A Delsarte–Yudin test of an eigenspace embedding of the point graph of a generalized hexagon of order (4, 1) as a ground state of 1/(r² + 1) on S¹⁹

N = 105 classical particles lie on the unit sphere in ℝ²⁰, and r is the chord between two. The energy E sums 1/(r² + 1) over all 5460 pairs, and E₀ is its minimum. The candidate is the vertices of the point graph of a generalized hexagon of order (4, 1), which is distance-regular with intersection array {8, 4, 4; 1, 1, 2}, projected on the eigenspace 1 of its adjacency matrix and normalized.

Bounds are rounded outwards (lower ones down, upper ones up). Unlike other decimals, differences from a bound (also as percentages) use its printed value.

A vertex has 8, 32, 64 others at graph distances 1, 2, 3. The eigenvalue equation for the inner products t_i at distance i reads 8t₁ = 1, 1 + 3t₁ + 4t₂ = t₁, t₁ + 3t₂ + 4t₃ = t₂, so they are 1/8, −5/16, 1/8. Their squares sum to 21/4 over all vertices, which confirms the dimension 105/(21/4) = 20.

With t = x·y = 1 − r²/2, a pair has f(t) = 1/(3 − 2t). The zonal polynomials of S¹⁹ are P₁ = t, P₂ = (20t² − 1)/19, P₃ = (22t³ − 3t)/19, P₄ = (176t⁴ − 44t² + 1)/133, … Decimals are calculated from unrounded values, and then rounded.
t | partners n | f | P₂ | P₃ | P₄
−5/16 | 32 | 8/29 | 61/1216 | 545/38912 | −947/77824
1/8 | 72 | 4/11 | −11/304 | −85/4864 | 13/4864
So E/N = ½ Σ n f = 5584/319. The candidate's structure factors S_k = 1 + Σ n P_k are S₁ = 0, S₂ = 0, S₃ = 231/1216, S₄ = 1953/2432, so it's a 2-design. Any configuration's S_k are sums of squares, and for h = Σ c_k P_k,
2E/N = 105c₀ − h(1) + Σ n (f − h) + Σ_(k≥1) c_k S_k.
A bound needs h ≤ f and c₁, c₂, … ≥ 0.

Interpolating f at its own −5/16, −5/16, 1/8, 1/8 gives Newton coefficients 8/29, 128/841, 1024/9251, 8192/101761, and h = 34680/101761 + 0.23393138 P₁ + (14592/101761) P₂ + (77824/1119371) P₃. It proves E₀/N ≥ 17.49809, and misses the candidate by (c₃S₃)/2 ≈ 0.0066.

In an ideal 3-design, the 104 partners would have Σt = −1, Σt² = 17/4, Σt³ = −1. Gauss quadrature puts them at the roots of 336t² + 76t − 13, that is at −0.34, 0.1138, with weights 28.28, 75.72. Let h touch f nearby. The divided differences of f at −1/3, −1/3, 1/9, 1/9 are
order 0: 3/11, 3/11, 9/25, 9/25
order 1: 18/121, 54/275, 162/625
order 2: 324/3025, 972/6875
order 3: 5832/75625
Newton's products expand as
t + 1/3 = 1/3 + P₁
(t + 1/3)² = 29/180 + (2/3) P₁ + (19/20) P₂
(t + 1/3)²(t − 1/9) = 5/324 + (103/594) P₁ + (19/36) P₂ + (19/22) P₃
So h = 5154/15125 + (194274/831875) P₁ + (10773/75625) P₂ + (55404/831875) P₃. The slack f − h = (5832/75625)(t + 1/3)²(t − 1/9)²/(3/2 − t) is nonnegative on [−1, 1). Hence E₀/N ≥ (105c₀ − h(1))/2 = (105 × 5154/15125 − 59241/75625)/2, and
17.49824 ≤ E₀/N ≤ 17.50471.

These bounds differ by 0.00647, which is 2.7% of the 0.240 saved over random positions. Of the slack, 0.8% comes from t = −5/16, 1.3% from t = 1/8 and 97.9% from S₃. The candidate is not a ground state: numerical descent reaches a verified E/N ≤ 17.50115, which is below the candidate's E/N by 0.00355, or 55% of the gap. So 17.49824 ≤ E₀/N ≤ 17.50115.

Lower degrees give 17.22 (degree 1, contacts at −0.01) and 17.414 (degree 2, contacts at −1, 0.032).